Local energies for the transverse-field Ising model on an open ladder of three rungs

The bonds ⟨ij⟩ are 1–2, 1–3, 2–4, 3–4, 3–5, 4–6, 5–6. With Pauli matrices, H = Σ J ZᵢZⱼ − Σ h Xᵢ. Enclose the lowest eigenvalue E₀ for
  J = −2 on 1–2, 5–6 and −1 elsewhere; h = 4 on sites 3, 4 and 2 elsewhere

Bounds are rounded outwards (lower ones down, upper ones up). Percentages come from the rounded numbers as printed.

No off-diagonal element is positive, so by Perron–Frobenius some ground state is nonnegative and has every symmetry. Up to the site permutations (1 5)(2 6) and (1 2)(3 4)(5 6), and flipping all spins, the amplitudes (with their weights) are ψ₁ on ↑↑↑↑↑↑ (2), ψ₂ on ↓↑↑↑↑↑ (8), ψ₃ on ↑↑↓↑↑↑ (4), ψ₄ on ↓↓↑↑↑↑ (4), ψ₅ on ↓↑↓↑↑↑ (8), ψ₆ on ↓↑↑↓↑↑ (8), ψ₇ on ↓↑↑↑↓↑ (4), ψ₈ on ↓↑↑↑↑↓ (4), ψ₉ on ↑↑↓↓↑↑ (2), ψ₁₀ on ↓↓↓↑↑↑ (4), ψ₁₁ on ↓↓↑↑↓↑ (8), ψ₁₂ on ↓↑↓↑↓↑ (2), ψ₁₃ on ↓↑↓↑↑↓ (4), ψ₁₄ on ↓↑↑↓↓↑ (2). The weight w counts the configurations that share an amplitude. H is symmetric for the squared norm Σ wψ², and ⟨H⟩ = Σ wψ(Hψ)/Σ wψ². On the amplitudes, H acts as
  (Hψ)₁ = −9ψ₁ − 8ψ₂ − 8ψ₃
  (Hψ)₂ = −2ψ₁ − 3ψ₂ − 2ψ₄ − 4ψ₅ − 4ψ₆ − 2ψ₇ − 2ψ₈
  (Hψ)₃ = −4ψ₁ − 3ψ₃ − 4ψ₅ − 4ψ₆ − 4ψ₉
  (Hψ)₄ = −4ψ₂ − 5ψ₄ − 8ψ₁₀ − 4ψ₁₁
  (Hψ)₅ = −4ψ₂ − 2ψ₃ − ψ₅ − 2ψ₁₀ − 4ψ₁₁ − 2ψ₁₂ − 2ψ₁₃
  (Hψ)₆ = −4ψ₂ − 2ψ₃ + 3ψ₆ − 2ψ₁₀ − 4ψ₁₁ − 2ψ₁₃ − 2ψ₁₄
  (Hψ)₇ = −4ψ₂ + 3ψ₇ − 4ψ₁₁ − 4ψ₁₂ − 4ψ₁₄
  (Hψ)₈ = −4ψ₂ + 3ψ₈ − 4ψ₁₁ − 8ψ₁₃
  (Hψ)₉ = −8ψ₃ − ψ₉ − 8ψ₁₁
  (Hψ)₁₀ = −8ψ₄ − 4ψ₅ − 4ψ₆ − 3ψ₁₀
  (Hψ)₁₁ = −2ψ₄ − 4ψ₅ − 4ψ₆ − 2ψ₇ − 2ψ₈ − 2ψ₉ + ψ₁₁
  (Hψ)₁₂ = −8ψ₅ − 8ψ₇ + ψ₁₂
  (Hψ)₁₃ = −4ψ₅ − 4ψ₆ − 8ψ₈ + 5ψ₁₃
  (Hψ)₁₄ = −8ψ₆ − 8ψ₇ + 9ψ₁₄
The row sums are −25, −19, −19, −21, −17, −13, −13, −13, −17, −19, −15, −15, −11, −7, so E₀ ≥ −25 (Gershgorin).

For any positive ψ, the lowest level is a weighted average of the entry-by-entry ratios Hψ/ψ, as the overlap of ψ with that nonnegative ground state shows. So the least ratio is a lower bound (Barta), while ⟨H⟩ is an upper bound. ψ = (6, 3, 4, 3, 3, 2, 2, 2, 3, 3, 2, 2, 2, 2) gives Hψ = (−110, −55, −68, −59, −45, −36, −30, −30, −51, −53, −38, −38, −26, −14), with ratios of about −18.33, −18.33, −17, −19.67, −15, −18, −15, −15, −17, −17.67, −19, −19, −13, −7. The least gives E₀ ≥ −59/3 ≥ −19.6667, and ⟨H⟩ = (−1320 − 1320 − 1088 − 708 − 1080 − 576 − 240 − 240 − 306 − 636 − 608 − 152 − 208 − 56)/(72 + 72 + 64 + 36 + 72 + 32 + 16 + 16 + 18 + 36 + 32 + 8 + 16 + 8) = −1423/83 ≤ −17.1445.

ψ = (18, 9, 11, 11, 8, 6, 5, 5, 8, 10, 6, 6, 5, 4) gives Hψ = (−322, −161, −193, −195, −132, −102, −85, −85, −144, −174, −108, −98, −71, −52), with ratios of about −17.89, −17.89, −17.55, −17.73, −16.5, −17, −17, −17, −18, −17.4, −18, −16.33, −14.2, −13. The least gives E₀ ≥ −18, and ⟨H⟩ = (−11592 − 11592 − 8492 − 8580 − 8448 − 4896 − 1700 − 1700 − 2304 − 6960 − 5184 − 1176 − 1420 − 416)/(648 + 648 + 484 + 484 + 512 + 288 + 100 + 100 + 128 + 400 + 288 + 72 + 100 + 32) = −365/21 ≤ −17.3809.

Hence −18 ≤ E₀ ≤ −17.3809, a gap of 7.4% of the trial energy's depth below the best unsymmetrized configuration (at −9). Numerically (uncertified) E₀ ≈ −17.4271, so the lower bound has 93% of the slack.